Keeping one direction of a positive remainder for a sum of exponentials

(a) A particle in three dimensions has H = −∇² + V with V = −20e^(−r) + e^(−3r) (ħ²/2m = 1). E₀ is its lowest energy. Compare V with a solvable potential, then improve that bound by the Cauchy–Schwarz inequality.
(b) As in (a), with V = −20e^(−r) + 16e^(−3r).

Bounds are rounded outwards (lower ones down, upper ones up). Percentages come from the rounded numbers as printed.

(a) The ground state has no node, so work among s states. On u = rψ, with u(0) = 0, H acts as −u″ + Vu. Put z = 1 − e^(−r) ∈ (0, 1), so that z′ = 1 − z and V = −19 + 17z + 3z² − z³.

With the Hulthén potential V₀ = −3/z, H₀ has levels eₙ = −(3 + (n + 1)²)²/(2n + 2)² while (n + 1)² < 3, and a continuum from −3. It has φ = z e^(−r) at energy e₀ = −4 and a gap Δ = 1 above it. The remainder P = V − V₀ + 5 is nonnegative,
  z(V − V₀ + 5) = 3 − 14z + 17z² + 3z³ − z⁴ = (49/3)(z − 3/7)² + z³(3 − z) + 2z²/3 ≥ 0
and dropping it gives E₀ ≥ −4 − 5 = −9.

Keep instead P ≥ |Pφ⟩⟨Pφ|/⟨P⟩ and H₀ ≥ e₀ + Δ(1 − |φ⟩⟨φ|). Their sum exceeds e₀ by at least the lower eigenvalue δ of a 2 × 2 matrix on the span of φ and Pφ, with trace Δ + ⟨P²⟩/⟨P⟩ and determinant Δ⟨P⟩. Averaging over the normalized φ², ⟨zⁿ⁺¹⟩/⟨zⁿ⟩ = (n + 3)/(n + 5), so ⟨1/z²⟩ = 6, ⟨1/z⟩ = 2, ⟨z⟩ = 3/5, ⟨z²⟩ = 2/5, ⟨z³⟩ = 2/7, ⟨z⁴⟩ = 3/14, ⟨z⁵⟩ = 1/6 and ⟨z⁶⟩ = 2/15. Then
  ⟨P⟩ = ⟨3/z − 14 + 17z + 3z² − z³⟩ = 6 − 14 + 51/5 + 6/5 − 2/7 = 109/35
  ⟨P²⟩ = ⟨9/z² − 84/z + 298 − 458z + 199z² + 130z³ − 25z⁴ − 6z⁵ + z⁶⟩ = 54 − 168 + 298 − 1374/5 + 398/5 + 260/7 − 75/14 − 1 + 2/15 = 4141/210
  trace = 1 + (4141/210)/(109/35) = 4795/654 and determinant = 109/35
so E₀ ≥ −9 + δ = −9 + 4795/1308 − √((4795/1308)² − 109/35) > −8.548. From above, φ itself gives E₀ ≤ −9 + 109/35 = −206/35 < −5.885.

Take u = (1 + 5z)φ with φ = z e^(−2r), so that u′/φ = 1/z + 7 − 20z. Averaging over the normalized φ², ⟨zⁿ⁺¹⟩/⟨zⁿ⟩ = (n + 3)/(n + 7), so ⟨1/z²⟩ = 15, ⟨1/z⟩ = 3, ⟨z⟩ = 3/7, ⟨z²⟩ = 3/14, ⟨z³⟩ = 5/42, ⟨z⁴⟩ = 1/14 and ⟨z⁵⟩ = 1/22. Then
  norm = ⟨1 + 10z + 25z²⟩ = 1 + 30/7 + 75/14 = 149/14
  kinetic = ⟨1/z² + 14/z + 9 − 280z + 400z²⟩ = 15 + 42 + 9 − 120 + 600/7 = 222/7
  potential = ⟨−19 − 173z − 302z² + 454z³ + 65z⁴ − 25z⁵⟩ = −19 − 519/7 − 453/7 + 1135/21 + 65/14 − 25/22 = −3310/33
and E₀ ≤ (222/7 − 3310/33)/(149/14) = −31688/4917 < −6.444.

So −8.548 ≤ E₀ ≤ −6.444, a gap of 33% of the binding energy. Numerically (uncertified) E₀ ≈ −6.4674. On the same scale the lower bounds −9.000 and −8.548 miss it by 39% and 32%, and the upper bounds −5.885 and −6.444 by 9.0% and 0.36%. The projection recovers 18% of what dropping P lost. Temple's inequality can't use this φ and this gap, because ⟨P⟩ ≥ Δ.

(b) Put z = 1 − e^(−r) ∈ (0, 1), so that z′ = 1 − z and V = −4 − 28z + 48z² − 16z³.

With the Hulthén potential V₀ = −2/z, H₀ has levels eₙ = −(2 + (n + 1)²)²/(2n + 2)² while (n + 1)² < 2, and a continuum from −2. It has φ = z e^(−r/2) at energy e₀ = −9/4 and a gap Δ = 1/4 above it. The remainder P = V − V₀ + 4 is nonnegative,
  z(V − V₀ + 4) = 2 − 28z² + 48z³ − 16z⁴ = (z − 1/2)²[z(32 − 16z) + 8] ≥ 0
and dropping it gives E₀ ≥ −9/4 − 4 = −25/4.

Averaging over the normalized φ², ⟨zⁿ⁺¹⟩/⟨zⁿ⟩ = (n + 3)/(n + 4), so ⟨1/z²⟩ = 3, ⟨1/z⟩ = 3/2, ⟨z⟩ = 3/4, ⟨z²⟩ = 3/5, ⟨z³⟩ = 1/2, ⟨z⁴⟩ = 3/7, ⟨z⁵⟩ = 3/8 and ⟨z⁶⟩ = 1/3. Then
  ⟨P⟩ = ⟨2/z − 28z + 48z² − 16z³⟩ = 3 − 21 + 144/5 − 8 = 14/5
  ⟨P²⟩ = ⟨4/z² − 112 + 192z + 720z² − 2688z³ + 3200z⁴ − 1536z⁵ + 256z⁶⟩ = 12 − 112 + 144 + 432 − 1344 + 9600/7 − 576 + 256/3 = 268/21
  trace = 1/4 + (268/21)/(14/5) = 2827/588 and determinant = 7/10
so E₀ ≥ −25/4 + δ = −25/4 + 2827/1176 − √((2827/1176)² − 7/10) > −6.10. From above, φ itself gives E₀ ≤ −25/4 + 14/5 = −69/20 = −3.45.

Take u = (1 + 6z)φ with φ = z e^(−3r/2), so that u′/φ = 1/z + 19/2 − 21z. Averaging over the normalized φ², ⟨zⁿ⁺¹⟩/⟨zⁿ⟩ = (n + 3)/(n + 6), so ⟨1/z²⟩ = 10, ⟨1/z⟩ = 5/2, ⟨z⟩ = 1/2, ⟨z²⟩ = 2/7, ⟨z³⟩ = 5/28, ⟨z⁴⟩ = 5/42 and ⟨z⁵⟩ = 1/12. Then
  norm = ⟨1 + 12z + 36z²⟩ = 1 + 6 + 72/7 = 121/7
  kinetic = ⟨1/z² + 19/z + 193/4 − 399z + 441z²⟩ = 10 + 95/2 + 193/4 − 399/2 + 126 = 129/4
  potential = ⟨−4 − 76z − 432z² − 448z³ + 1536z⁴ − 576z⁵⟩ = −4 − 38 − 864/7 − 80 + 1280/7 − 48 = −774/7
and E₀ ≤ (129/4 − 774/7)/(121/7) = −2193/484 < −4.53.

So −6.10 ≤ E₀ ≤ −4.53, a gap of 39% of the zero-point energy (4.03). Numerically (uncertified) E₀ ≈ −4.577. On the same scale the lower bounds −6.25 and −6.10 miss it by 42% and 38%, and the upper bounds −3.45 and −4.53 by 28% and 1.2%. The projection recovers 9.0% of what dropping P lost. Temple's inequality can't use this φ and this gap, because ⟨P⟩ ≥ Δ.